Stability against breakup of α K⁻ K⁻ μ⁻

Four point charges move in continuous three-dimensional space, with H = Σ pᵢ²/2mᵢ + Σᵢ<ⱼ qᵢqⱼ/rᵢⱼ and ħ = 1. Particles 1 to 4 are α, K⁻, K⁻, μ⁻, with charges +2, −1, −1, −1 and masses 35.28, 4.672, 4.672, 1 in muon masses, so that energies are in muonic hartree. Only Coulomb forces act, and nothing decays. E is the bottom of the spectrum, at zero total momentum, with identical particles symmetric in space. Labels such as 12 name groups of particles. Is there a bound state, and by how much?

All bounds are rounded outwards (lower ones down, upper ones up). Percentages come from the printed numbers and, except the first trial function's, are rounded down.

By the HVZ theorem the continuum starts at the lowest breakup into two fragments. A trial energy proves binding only against lower bounds on those. A fragment with no attraction counts as 0, and a pair with attraction −g/r and ν = 1/mᵢ + 1/mⱼ has −g²/(2ν). Triples are bounded below by a verified local energy (Barta) or by their pairs. Upper bounds come from Gaussians or from their own breakups. Rounded outwards:
12 (α K⁻), 13: g = 2, ν = 1/35.28 + 1/4.672, energy [−8.25131, −8.25130]
14 (α μ⁻): g = 2, ν = 1/35.28 + 1, energy [−1.94488, −1.94487]
123 (α K⁻ K⁻): [−11.95328, −11.92896], at least 44% below its pair 12
124 (α K⁻ μ⁻), 134: [−8.78520, −8.76658], at least 6.2% below its pair 12

The breakups, up to symmetry, are:
fragments | their charges | energy
123 + 4 | 0, −1 | [−11.95328, −11.92896]
124 + 3 | 0, −1 | [−8.78520, −8.76658]
12 + 34 | +1, −2 | [−8.25131, −8.25130]
14 + 23 | +1, −2 | [−1.94488, −1.94487]
234 + 1 | −3, +2 | 0
The lowest is 123 + 4.

A first trial function is exp(−Σ aᵢⱼrᵢⱼ²), with a₁₂ = a₁₃ = 13, a₁₄ = 0.0072 and the rest zero. Its kinetic energy is (3/2)Σaν ≈ (3/2)(2 × 13 × 0.2424 + 0.0072 × 1.028) ≈ 9.46. Each ⟨1/r⟩ is √(8/(πΩ)), where Ω is the pair's resistance in a network of conductances aᵢⱼ: Ω₁₂ = Ω₁₃ = 0.07692, Ω₁₄ = 138.9, Ω₂₃ = 0.1538, Ω₂₄ = Ω₃₄ = 139.0. The potential energy is −4 × 5.754 − 2 × 0.1354 + 4.069 + 2 × 0.1354 ≈ −18.95. The total, about −9.49, is 21% short of −11.95328.

Sums of such Gaussians, symmetrized and with every aᵢⱼ locally optimized as a random search adds terms, under a growing cap on their widths, give in ball arithmetic the upper bounds U. Margins are relative, and rounded down.
Gaussians | U | margin below −11.95328 | below −11.92896 (no proof) | seconds
1 | −10.541 | −11.9% | −11.7% | 0.2
3 | −11.757 | −1.65% | −1.45% | 0.6
8 | −11.903 | −0.421% | −0.218% | 1.9
20 | −11.92612 | −0.228% | −0.0239% | 3.9
60 | −11.92665 | −0.223% | −0.0194% | 7.7
200 | −11.92870 | −0.206% | −0.00218% | 24

The best U stays 2.6×10⁻⁴ above the fragments' upper bound, with ⟨r₂₄⟩ = 67 in the last trial state. So no binding is found, though these bounds don't exclude it. A separate splitting of H into triples gives E ≥ −12.043, so the binding energy is at most 0.115.